Is there a gap in a four-state chain with the moves 01 ↔ 32, 02 ↔ 31, 03 ↔ 10 and 12 ↔ 33?

Each site of an infinite chain has the states |0⟩, |1⟩, |2⟩, |3⟩, and H = Σhᵢ, where hᵢ acts on 2 consecutive sites as 3P₁ + P₂ + P₃ + 3P₄ + P₅, with orthogonal projectors on
P₁: 3|01⟩ + |32⟩
P₂: 2|02⟩ − |31⟩
P₃: 3|03⟩ + 2|10⟩
P₄: |12⟩ − |33⟩
P₅: the span of |11⟩, |23⟩
Bound Δ, the infimum of the positive spectrum over all finite defects and domain walls between zero-energy states.

All bounds are rounded outwards (lower ones down, upper ones up). The percentage width comes from the printed bounds, as does the percentage after “at least”, which is rounded down.

Up to period 3, the repeating patterns on which no term acts are 0 and 2.

Upper bounds. H maps a finite defect in such patterns only to other shapes and positions of it, and any positive level among these is at least Δ. A search of hundreds of defects for low levels gave these examples:
- …222 0013 000…, …222 0323 000…, …222 1023 000… and …222 1313 000… form a closed class, which stays in place. On it 130H = [[351,117,0,0], [117,259,60,0], [0,60,274,−52], [0,0,−52,26]]. Here the lowest level is at most 0.1139, a root of 325x⁴ − 2275x³ + 5020x² − 3625x + 351.
- …222 00213 000…, …222 03113 000…, …222 10113 000… and …222 13213 000… form a closed class, which stays in place. On it 130H = [[104,−52,0,0], [−52,246,60,0], [0,60,521,117], [0,0,117,39]]. Here the lowest level is at most 0.08611, a root of 650x⁴ − 4550x³ + 8535x² − 4325x + 312.
- …222 111 000… belongs to a closed class of 10 shapes, which stays in place. Here the lowest level is at most 0.0474996.

On 3 sites, h₁+h₂ splits the strings on which it acts into connected classes. Those with the lowest nonzero levels are:
002 031 101 132: [[104,−52,0,0], [−52,116,60,0], [0,60,391,117], [0,0,117,39]]/130, characteristic polynomial x(65x³ − 325x² + 392x − 114), eigenvalues 0, 0.432, 1.21, 3.36
011 321: [[37,9], [9,3]]/10, characteristic polynomial 10x² − 40x + 3, eigenvalues (20 − √370)/10, (20 + √370)/10
012 033 103 110 322: [[546,−195,0,0,117], [−195,285,60,0,0], [0,60,130,60,0], [0,0,60,170,0], [117,0,0,0,39]]/130, characteristic polynomial 3380x⁵ − 30420x⁴ + 82441x³ − 84543x² + 27711x − 729, eigenvalues 0.0288, 0.554, 1.42, 1.86, …
022 123 312 333: [[8,0,−4,0], [0,25,0,−15], [−4,0,17,−15], [0,−15,−15,30]]/10, characteristic polynomial 20x⁴ − 160x³ + 359x² − 246x + 36, eigenvalues 0.199, 0.873, 2.18, 4.75
023 313: [[9,−2], [−2,1]]/5, characteristic polynomial 5x² − 10x + 1, eigenvalues (5 − 2√5)/5, (5 + 2√5)/5
112 133 (and 1 more with this spectrum): [[5,−3], [−3,3]]/2, characteristic polynomial 2x² − 8x + 3, eigenvalues (4 − √10)/2, (4 + √10)/2

Lower bounds. Let εₘ be the least nonzero level of m consecutive terms with open ends. Terms more than 1 apart commute, so their products are ≥ 0, and ‖h‖ ≤ 3. Squaring the block and adding its translates, as Knabe did, then gives Δ ≥ (mεₘ − 3)/(m − 1), which no length below makes positive. More flexibly, a semidefinite program makes Σᵢⱼhᵢhⱼ/(m − |i − j|) − γΣhᵢ/m + Y⊗1 − 1⊗Y ≥ 0 on the block, where Y acts on the excited states of m − 1 terms, within each class of strings that they connect. Over all translates Y cancels and only distant products are missing, so H² ≥ γH and Δ ≥ γ.
m | largest matrix | εₘ ≥ | in the class of | unknowns in Y | γ | seconds
2 | 5 | 0.0287 | 012 | 6 | fails (≈ −1.2) | 0.05
3 | 11 | 0.0157 | 0203 | 81 | fails (≈ −0.091) | 0.1
4 | 23 | 0.0157 | 02030 | 681 | 0.0365 | 1
5 | 48 | 0.0157 | 020300 | 5055 | 0.0474995 | 32
6 | 100 | 0.0157 | 0203000 | – | not run | 2

What mattered at m = 4. Each version of that inequality is limited by a worst block state (uncertified), whose products at distance 0, 1, … add up to about the best γ, in units of its energy. With Y = 0 it has 2, 56, 41, 1% of its energy on successive terms, whereas Y forces equal shares.
version | % of its energy in the leading parts of h | products by distance | γ
Y = 0 | P₃: 40, P₄: 36, P₁: 23, P₂: 1, the rest: <1 | 2.174, −2.813, 0.048, ≈0 | none
no products beyond distance 1 | P₅: 45, P₄: 33, P₃: 13, P₁: 6, the rest: 3 | 1.786, −2.019 | none
full | P₃: 40, P₄: 32, P₁: 19, P₅: 8, the rest: 1 | 2.0215, −2.1451, 0.1425, 0.0176 | 0.0365

So 0.0474995 ≤ Δ ≤ 0.0474996, a width of under 0.001% of the upper bound. The level ε₆ ≤ 0.0158, with 2, 61, 37, ≈0, ≈0, ≈0% of its energy on successive terms, lies at least 66% below Δ: the ends put it inside the bulk gap.